Whole electrons as constraints: H₂BSiH₂⁻ as the B–Si bond stretches, (8e, 8o)

The model geometry is planar C2v, with these bond lengths in Å: B–Si 1.87; B–H1, B–H2 1.22; Si–H3, Si–H4 1.51. Angles: H1–B–Si 121°, H3–Si–B 127°. From there B–Si is set to r = 1.87, 3.7, 4.7 and 6 Å, the pieces moving rigidly. At each point H is the Coulomb Hamiltonian of 8 electrons in the 8 active orbitals of a ¹A₁ CASSCF/cc-pVDZ solution, with 8 inner orbitals (5 a₁, 1 b₁, 2 b₂) kept full. This finite model is defined by its integrals in double precision, and its lower bounds say nothing about the continuum.

The active orbitals are rotated to diagonalize their Löwdin population on one side of the bond, A (B, H1 and H2), assigned to A if that exceeds ½, and made natural within each side. At 6 Å, A has orbitals 1 and 2 of these (C2v labels):
1 (b₁): B 2pπ
2 (a₁): on B; B 2p 68%, B 2s 26%
3 (a₁): σ(Si–H); Si 3s 48%, H3/H4 1s 45%
4 (b₂): σ(Si–H); H3/H4 1s 59%, Si 3p 40%
5 (a₁): on Si; Si 3p 59%, Si 3s 32%
6 (b₁): Si 3pπ
7 (a₁): σ*(Si–H); H3/H4 1s 44%, Si 3p 32%
8 (b₂): σ*(Si–H); Si 3p 56%, H3/H4 1s 40%

E(r) is H's lowest singlet eigenvalue, in millihartree (mEh) from −315.949 hartree, and the stretching energy is E(6 Å) − E(1.87 Å). Do the density-matrix lower bounds share out fractions of an electron, and what does it buy to forbid that?

Energy bounds are rounded outwards (lower ones down, upper ones up). The gaps and percentages that follow come from the printed numbers.

⟨H⟩ is linear in the one- and two-electron density matrices (the moments), so its minimum under conditions that every state obeys is a lower bound, here certified in interval arithmetic. The minimizing moments are called the optimum. With annihilators a, occupations n = a†a and their total N, ⟨B†B⟩ ≥ 0 for any linear combination B of monomials aa (D), a†a† (Q) or a†a (G). For aaa (T1) or a†aa (T2), the three-electron terms cancel in ⟨B†B + BB†⟩ ≥ 0. The moments are spin-invariant, and obey the sum rules ⟨X(N − 8)⟩ = ⟨XS_z⟩ = 0 for X = 1 or a†a.

A count K, meaning a sum of occupations with integer coefficients, has integer eigenvalues, so ⟨(K − j)(K − j − 1)⟩ ≥ 0 for every whole j. This cut is linear in the moments. It says that if ⟨K⟩ has the fractional part f, then K's variance is at least f(1 − f), where G only asks for 0.

Full CI gives a numerically exact trial state Ψ, and a stretching energy of 187.959 mEh. Each lower bound below is followed by its gap to the trial energy, as a share of that. N_A counts the active electrons on A, and is listed by its mean and variance (rounded and uncertified). A ! marks a variance that no state could have.
r | E ≤ | N_A in Ψ | E ≥ by DQG | its N_A | E ≥ by DQG+T1+T2 | its N_A
1.87 Å | 0.066 | 1.970, 0.597 | −13.45 (7.2%) | 1.974, 0.568 | −0.196 (0.14%) | 1.970, 0.595
3.7 Å | 152.787 | 1.663, 0.245 | 132.3 (11%) | 1.627, 0.153 ! | 150.66 (1.1%) | 1.649, 0.210 !
4.7 Å | 180.457 | 1.893, 0.097 | 150.4 (16%) | 1.633, 0.038 ! | 170.48 (5.3%) | 1.679, 0.043 !
6 Å | 188.025 | 1.996, 0.004 | 143.2 (24%) | 1.562, 0.008 ! | 168.47 (10%) | 1.633, 0.007 !
So at 6 Å, DQG and DQG+T1+T2 share the charge between the sides as no state or mixture of states could.

At 6 Å, Ψ has the leading weights |11221100⟩ 0.969, |11111111⟩ 0.0062, |10222100⟩ 0.0038, |11201120⟩ 0.0036 (digits are occupations), and the mean occupations 1.00, 1.00, 1.98, 1.97, 1.01, 1.00, 0.03, 0.02. The DQG optimum has 0.35, 1.22, 1.97, 1.97, 1.65, 0.78, 0.03, 0.03. A search over coefficients 0 and ±1 now adds, at first one at a time, cuts that are violated by over 0.001 (n with no arrow counts both spins). Each line describes the optimum under the cuts above it, only the first few are shown, and a sum marked ≈ was taken before rounding. From DQG, each line's cut is the best of up to six tried, except an opening one for N_A.

From DQG, where E ≥ 143.2:
K = N_A = n₁ + n₂ has the mean 0.345 + 1.216 ≈ 1.562 and, from its terms' variances and covariances, the variance 0.263 + 0.183 + 2(−0.218) ≈ 0.008, below 0.562×0.438 = 0.246 (in Ψ, 1.996 and 0.004). Imposing ⟨(K − 1)(K − 2)⟩ ≥ 0 gives E ≥ 176.79, with 75% of the gap closed.
K = n₃ + n₇ + n₈ − n₁ − n₆ has the mean 0.091 and the variance 0.022, below 0.091×0.909 = 0.083 (in Ψ, 0.028 and 0.045). Imposing ⟨K(K − 1)⟩ ≥ 0 gains next to nothing.
K = n₁ + n₂ + n₄↓ + n₆ has the mean 3.932 and the variance 0.042, below 0.932×0.068 = 0.063 (in Ψ, 3.981 and 0.019). Imposing ⟨(K − 3)(K − 4)⟩ ≥ 0 gives E ≥ 177.08, with 76% of the gap closed so far.

From DQG+T1+T2, where E ≥ 168.47:
K = N_A = n₁ + n₂ has the mean 1.633 and the variance 0.007, below 0.633×0.367 = 0.232 (in Ψ, 1.996 and 0.004). Imposing ⟨(K − 1)(K − 2)⟩ ≥ 0 gives E ≥ 187.746, with 99% of the gap closed.

At 3.7 Å, the orbitals are 1 [B 2pπ, b₁], 2 [on B, a₁], 3 [σ(Si–H), a₁], 4 [σ(Si–H), b₂], 5 [on Si, a₁], 6 [Si 3pπ, b₁], 7 [σ*(Si–H), a₁] and 8 [σ*(Si–H), b₂], with the first 2 on A. Ψ has the leading weights |11221100⟩ 0.622, |10222100⟩ 0.311, |01221200⟩ 0.020, |12220100⟩ 0.0072, and the mean occupations 0.98, 0.68, 1.98, 1.97, 1.32, 1.02, 0.03, 0.02. The DQG optimum has 0.92, 0.71, 1.97, 1.97, 1.35, 1.03, 0.04, 0.03.

From DQG, where E ≥ 132.3:
K = N_A = n₁ + n₂ has the mean 0.922 + 0.705 ≈ 1.627 and, from its terms' variances and covariances, the variance 0.083 + 0.234 + 2(−0.082) ≈ 0.153, below 0.627×0.373 = 0.234 (in Ψ, 1.663 and 0.245). Imposing ⟨(K − 1)(K − 2)⟩ ≥ 0 gives E ≥ 135.94, with 18% of the gap closed.
K = n₂ + n₃ + n₅ + n₇ + n₈ − n₁ − n₆ has the mean 2.083 and the variance 0.031, below 0.083×0.917 = 0.076 (in Ψ, 2.034 and 0.071). Imposing ⟨(K − 2)(K − 3)⟩ ≥ 0 gives E ≥ 136.00, with 18% of the gap closed so far.
K = n₁ + n₆ − n₇↓ has the mean 1.959 and the variance 0.019, below 0.959×0.041 = 0.039 (in Ψ, 1.983 and 0.021). Imposing ⟨(K − 1)(K − 2)⟩ ≥ 0 gives E ≥ 136.14, with 19% of the gap closed so far.

From DQG+T1+T2, where E ≥ 150.66:
K = N_A = n₁ + n₂ has the mean 1.649 and the variance 0.210, below 0.649×0.351 = 0.228 (in Ψ, 1.663 and 0.245). Imposing ⟨(K − 1)(K − 2)⟩ ≥ 0 gives E ≥ 150.840, with 8.5% of the gap closed.

The lower bounds after up to 47 such cuts each (at most 12 a round), with the share of each gap that the cut for N_A alone closes, and that all of them close (– if the search found none violated by over 0.001 at the start, or there was no gap):
r | DQG and cuts | N_A alone | all cuts | DQG+T1+T2 and cuts | N_A alone | all cuts
1.87 Å | −13.38 (7.2%) | – | 0.5% | −0.196 (0.14%) | – | –
3.7 Å | 136.27 (8.8%) | 18% (E ≥ 135.94) | 19% | 150.840 (1.0%) | 8.5% (E ≥ 150.840) | 8.5%
4.7 Å | 167.73 (6.8%) | 56% (E ≥ 167.22) | 58% | 179.537 (0.49%) | 91% (E ≥ 179.537) | 91%
6 Å | 177.62 (5.5%) | 75% (E ≥ 176.79) | 77% | 187.746 (0.15%) | 99% (E ≥ 187.746) | 99%

At 6 Å, DQG with cuts (6.8 s, the whole search included) is tighter than DQG+T1+T2 without (1.8 s). In this orbital space the stretching energy is at least 143.2 − 0.066 = 143.134 mEh by DQG, and at least 187.746 − 0.066 = 187.68 by DQG+T1+T2 and cuts.